Counting the bound states of a Gaussian shell

In the continuum in three dimensions, H = −∇² + V(r) (ħ = 1, mass ½), with V(r) = −10e^(−(r − 1)²). For E = 0, −3 and −6, limit the number N(ℓ) of levels below E with angular momentum ℓ, and the total Σ(2ℓ + 1)N(ℓ).

Limits and their constants are rounded outwards to the digits shown (lower ones down, upper ones up), before being turned into whole counts. The tables' limits and the percentages come from the printed numbers.

In t = ln r, N(ℓ) counts the levels of −d²/dt² − q below −λ², where λ = ℓ + ½ and q = r²(E − V). At E = 0, q = 10r²e^(−(r − 1)²), which peaks at r ≈ 1.6. As q ≤ 17.87 ≤ 4.5², only ℓ ≤ 3 can count (Hardy). Each nodal interval needs its own share of ∫q₊^p dt, where q₊ = max(q, 0) (Bargmann for p = 1, otherwise Glaser–Martin–Grosse–Thirring):
∫q₊ dt ≈ 18.170, times 1/2, gives N ≤ 9.085/λ
∫q₊² dt ≈ 219.42, times 3/16, gives N ≤ 41.15/λ³
∫q₊⁴ dt ≈ 48483, times 945/8192, gives N ≤ 5593/λ⁷
Solvable wells in t, with y ∝ r^b, give both limits. Morse's c + A(2y − y²) has ⌈(√A − √(λ² − c))/|b| − ½⌉ levels. Pöschl and Teller's c + Ay/(1 + y)² has ⌈(√(A + b²/4) − 2√(λ² − c))/b − ½⌉ levels. A negative count means none. Interval arithmetic proves:
(a) Aimed at ℓ = 2, y = (r/1.6)^(2/3) allows q ≥ −67.97 + 84(2y − y²), so N ≥ ⌈13.247 − 3√(λ² + 67.97)/2⌉.
(b) Aimed at ℓ = 0, y = (r/1.8)² allows q ≥ −0.33 + 15(2y − y²), so N ≥ ⌈1.436 − √(λ² + 0.33)/2⌉.
(c) Aimed at ℓ = 2, y = (r/1.5)⁴ allows q ≤ 1.6 + 72y/(1 + y)², so N ≤ ⌈1.680 − √(λ² − 1.6)/2⌉ for λ² > 1.6.
(d) Aimed at ℓ = 0, y = (r/1.6)³ allows q ≤ 0.09 + 72y/(1 + y)², so N ≤ ⌈2.373 − 2√(λ² − 0.09)/3⌉.
The table has the three integral limits that depend on λ, which are to be rounded down, and the lettered ones, which are to be rounded up. Then come the range that all the limits prove, and the true N from a validated node count.
ℓ | p=1 | p=2 | p=4 | (a) | (b) | (c) | (d) | proved | N
0 | 18.2 | 330 | 716000 | 0.85 | 1.05 | none | 2.11 | 2–3 | 2
1 | 6.06 | 12.2 | 328 | 0.67 | 0.63 | 1.28 | 1.40 | 1–2 | 1
2 | 3.64 | 2.64 | 9.17 | 0.32 | 0.15 | 0.61 | 0.72 | 1 | 1
3 | 2.60 | 0.96 | 0.87 | −0.19 | −0.34 | 0.05 | 0.05 | 0 | 0
The total, 10, is bracketed by 2 + 3 + 5 = 10 and 3 + 6 + 5 = 14. For ℓ ≤ 3, Bargmann alone allows 65, and all the integrals 46. Numerically, as λ rises from ½, N drops at λ ≈ 1.43 and 3.36. These have Σλ ≈ 4.79 and Σλ³ ≈ 40.86, which are 53% and 99% of their Lieb–Thirring limits, 9.085 and 41.15.

At E = −3, q = 10r²e^(−(r − 1)²) − 3r², which peaks at r ≈ 1.4 and vanishes at 2.10. As q ≤ 10.87 ≤ 3.5², only ℓ ≤ 2 can count. The integrals are about 9.0023, 67.342 and 5566.2, so N ≤ 4.502/λ, 12.63/λ³ and 642.1/λ⁷.
(a) Aimed at ℓ = 0, y = (r/1.5)^(5/2) allows q ≥ −0.09 + 10(2y − y²), so N ≥ ⌈0.764 − 2√(λ² + 0.09)/5⌉.
(b) Aimed at ℓ = 2, y = (r/1.4)⁴ allows q ≤ 0.97 + 40y/(1 + y)², so N ≤ ⌈1.159 − √(λ² − 0.97)/2⌉ for λ² > 0.97.
(c) Aimed at ℓ = 0, y = (r/1.3)⁴ allows q ≤ 0.23 + 48y/(1 + y)², so N ≤ ⌈1.303 − √(λ² − 0.23)/2⌉.
ℓ | p=1 | p=2 | p=4 | (a) | (b) | (c) | proved | N
0 | 9.01 | 102 | 82200 | 0.53 | none | 1.24 | 1–2 | 1
1 | 3.01 | 3.75 | 37.6 | 0.15 | 0.60 | 0.60 | 1 | 1
2 | 1.81 | 0.81 | 1.06 | −0.25 | 0.02 | 0.08 | 0 | 0
The total, 4, is bracketed by 1 + 3 = 4 and 2 + 3 = 5.

At E = −6, q = 10r²e^(−(r − 1)²) − 6r², which peaks at r ≈ 1.3 and vanishes at 0.285 and 1.71. As q ≤ 5.32 ≤ 2.5², only ℓ ≤ 1 can count. The integrals are about 3.6156, 13.564 and 270.41, so N ≤ 1.808/λ, 2.544/λ³ and 31.20/λ⁷.
(a) Aimed at ℓ = 0, y = (r/1.3)^(5/2) allows q ≥ −0.64 + 5.7(2y − y²), so N ≥ ⌈0.454 − 2√(λ² + 0.64)/5⌉.
(b) Aimed at ℓ = 1, y = (r/1.2)⁶ allows q ≤ 0.9 + 20y/(1 + y)², so N ≤ ⌈0.398 − √(λ² − 0.9)/3⌉ for λ² > 0.9.
(c) Aimed at ℓ = 0, y = (r/1.1)⁶ allows q ≤ 0.16 + 33.6y/(1 + y)², so N ≤ ⌈0.588 − √(λ² − 0.16)/3⌉.
ℓ | p=1 | p=2 | p=4 | (a) | (b) | (c) | proved | N
0 | 3.62 | 20.4 | 4000 | 0.07 | none | 0.49 | 1 | 1
1 | 1.21 | 0.76 | 1.83 | −0.23 | 0.02 | 0.11 | 0 | 0
The total is exactly 1.